Weighted clusters for a compass-type model on the face-centred cubic lattice, K = (−1, −1)

Spins 1/2 with Pauli matrices σ = (X, Y, Z) sit on the infinite face-centred cubic lattice. Its 3D cell has two sites (A1, A2), and A1(1,0,0) is A1 shifted by (1,0,0) cells. Each cell's twelve bonds form two symmetry classes:
class 1, K₁ = −1: x-bonds A1–A1(1,0,0), A1–A1(0,1,0); y-bonds A2–A2(1,0,0), A2–A2(0,1,0) (making sheets)
class 2, K₂ = −1: z-bonds A1–A2, A1–A2(−1,0,0), A1–A2(0,−1,0), A1–A2(0,0,−1), A1–A2(−1,−1,0), A1–A2(−1,0,−1), A1–A2(0,−1,−1), A1–A2(−1,−1,−1) (making a connected net)
H = Σ K σᵞᵢσᵞⱼ counts each bond once. Here γ is the bond's own axis. Bound the ground-state energy per site, e.

Bounds are rounded outwards (lower ones down, upper ones up), and a tiny safety margin can shift even round values. Gaps and percentages come from the printed numbers.

Let k₁, k₂ be the means of ⟨σᵞσᵞ⟩ over each class. Then e = −2k₁ − 4k₂. A symmetry that permutes the bonds' axes permutes X, Y and Z with them, by a rotation that includes time reversal if the permutation is odd. A site's half of its bonds splits by axis into anticommuting sums, with norms (2, 4) at A1. Their squares add, so e ≥ −√(2² + 4²) ≥ −4.4722.

Any state bounds e from above. These repeat a unit along the given cell vectors, perhaps with commuting or disjoint gates on top, so that interval arithmetic can evaluate them on the infinite lattice.
optimized unit | repeated by | e ≤
two unentangled spins | (1,0,0) (0,1,0) (0,0,1) | −4 + 10⁻⁶
two spins with 12 commuting gates exp(−iθSᶻSᶻ), one a bond, in local axes | (1,0,0) (0,1,0) (0,0,1) | −4.0621
one 16-site cluster | (2,0,−1) (1,1,1) (0,2,−1) | −4.0295
one 16-site cluster joined by four 4-site gates | (2,0,−1) (1,1,1) (0,2,−1) | −4.0432

For Anderson's cluster bound, spread one cell's total couplings, −4 for k₁ and −8 for k₂, over the matching terms in a cluster, to make an operator W. Averaged over its symmetry copies, ⟨W⟩ = 2e in the ground state, so e ≥ λ/2 for its lowest eigenvalue λ. The weights can be tuned, and other terms added with weights that cancel over equivalent places, since neither changes that average. These are six of 50 clusters tried with tuned weights, each the best trade-off of bound and simplicity in its size range, except V, picked as a weaker contrast:
I, a triangle with two of its 22 neighbours: A1, A2, A2(0,−1,0), A1(0,1,0), A1(0,−1,0)
II, a triangle with four of its 22 neighbours: A1, A2, A2(0,−1,0), A1(1,0,0), A1(−1,0,0), A2(−1,0,0), A2(−1,−1,0)
III, a tetrahedron with five of its 24 neighbours: A1, A2, A1(1,0,0), A2(0,−1,0), A1(0,0,1), A2(−1,0,0), A2(−1,−1,0), A1(0,1,0), A1(0,−1,0)
IV, a triangle with seven of its 22 neighbours: A1, A2, A2(0,−1,0), A1(1,0,0), A1(0,0,1), A2(−1,0,0), A2(−1,−1,0), A1(−1,0,0), A1(0,1,0), A1(0,−1,0)
V, A1 with eight of its twelve neighbours and two further sites: A1, A2, A2(−1,0,0), A2(0,−1,0), A2(0,0,−1), A2(−1,−1,0), A2(−1,0,−1), A2(0,−1,−1), A2(−1,−1,−1), A1(0,0,1), A1(0,0,−1)
VI, A1 with its twelve neighbours: A1, A1(1,0,0), A1(−1,0,0), A1(0,1,0), A1(0,−1,0), A2, A2(−1,0,0), A2(0,−1,0), A2(0,0,−1), A2(−1,−1,0), A2(−1,0,−1), A2(0,−1,−1), A2(−1,−1,−1)

The table has certified lower bounds on e, with the number of free weights in brackets. The gap is from a row's best bound to the best trial state's energy, relative to that energy's magnitude, 4.0621.
cluster | sites | bonds by class | equal weights | tuned weights | added pair terms | added four-site terms | gap | seconds
I | 5 | 3+4 | −4.2213 | −4.2152 (2) | −4.1591 (8) | −4.1541 (16) | 2.3% | 0.1
II | 7 | 6+8 | −4.1574 | −4.1395 (3) | −4.1370 (11) | −4.1367 (35) | 1.8% | 0.3
III | 9 | 7+14 | −4.1617 | −4.1169 (10) | −4.1035 (44) | not run | 1.0% | 2
IV | 10 | 8+16 | −4.1534 | −4.1009 (3) | −4.0790 (14) | not run | 0.42% | 0.8
V | 11 | 8+16 | −4.2716 | −4.2716 (1) | −4.1397 (8) | −4.1397 (37) | 1.9% | 1
VI | 13 | 12+24 | −4.1452 | −4.0997 (2) | −4.0780 (11) | not run | 0.39% | 5
On VI, tuned weights close 55% of the gap from −4.1452 and added pair terms 26%. The 10 sites of IV beat the 11 of V by 0.0607.

Number the sites of IV from 1 to 10. Each row's terms share its weight evenly.
for | terms | equal weight | mean in a ground state of that W | tuned weight
k₁ | 1–4, 1–8, 1–9, 1–10 | −2 | 0.185 | −2.4
k₁ | 2–3, 2–6, 3–7, 6–7 | −2 | 0.138 | −1.6
k₂ | 1–2, 1–3, 1–6, 1–7 | −2 | 0.922 | −6.7
k₂ | 2–4, 2–9, 3–4, 3–10, 6–8, 6–9, 7–8, 7–10 | −4 | 0.964 | −1.3
k₂ | 2–5, 3–5, 5–6, 5–7 | −2 | 0.981 | 0
Equal weights let k₂ be 0.922 on 1–2 but 0.981 on the equivalent 2–5. Tuning gives these two terms the weights −1.7 and 0, and both means become 0.969 in a mixture of the tuned W's lowest states. With these rounded weights, interval Cholesky factorization proves W ≥ −8.2017, so e ≥ −4.1009.

That optimum still tells apart operators that the lattice makes equivalent. Added terms equalize the set below, the best of up to four tried, using one of the eleven further free weights.
added terms | mean beforehand | weight
Z₁Z₄, Z₁Z₉, Z₁Z₈, Z₁Z₁₀ | 0.971 | −3.5
Z₂Z₃, Z₂Z₆, Z₃Z₇, Z₆Z₇ | 0.987 | 3.5
The five earlier weights are now −3.4, −0.6, −9.7, 1.7, 0. With this rounding, W ≥ −8.1589, so e ≥ −4.0795, a gain of 0.0214. The table's −4.0790 comes from a separate certificate, with all 14 free weights tuned to seven decimals.

The best lower bound is the table's entry for VI with added pair terms, whose certificate isn't printed. So −4.0780 ≤ e ≤ −4.0621, which is 0.0621 to 0.0780 below the unentangled state's −4.
uncertified mean | optimum of cluster VI | best trial state | difference × coefficient in e
k₁ | 0.0881 | 0.0618 | 0.0526
k₂ | 0.9754 | 0.9847 | −0.0372
The last column adds up to 0.0154, which differs from cluster VI's gap of 0.0159 owing to rounding.

Retuning cluster IV, without added terms, at other values of K₂ gives these bounds, beside its uncertified means:
K₂ | e ≥ | k₁ | k₂
−1.75 | −7.0527 | 0.06 | 0.99
−1.5 | −6.0626 | 0.07 | 0.99
−1.25 | −5.0772 | 0.08 | 0.98
−0.75 | −3.1471 | 0.18 | 0.93
−0.5 | −2.3097 | 0.53 | 0.62
0 | −2.0001 | 1.00 | 0.00
Used as a trial state at another K₂, the original ground state has energy e + (4k₂)(K₂ + 1), which can't be below that row's bound. Since e ≤ −4.0621, K₂ = −0.75 gives k₂ ≥ (−3.1471 + 4.0621)/1 ≥ 0.915 and K₂ = −1.75 gives k₂ ≤ (−7.0527 + 4.0621)/(−3) ≤ 0.997.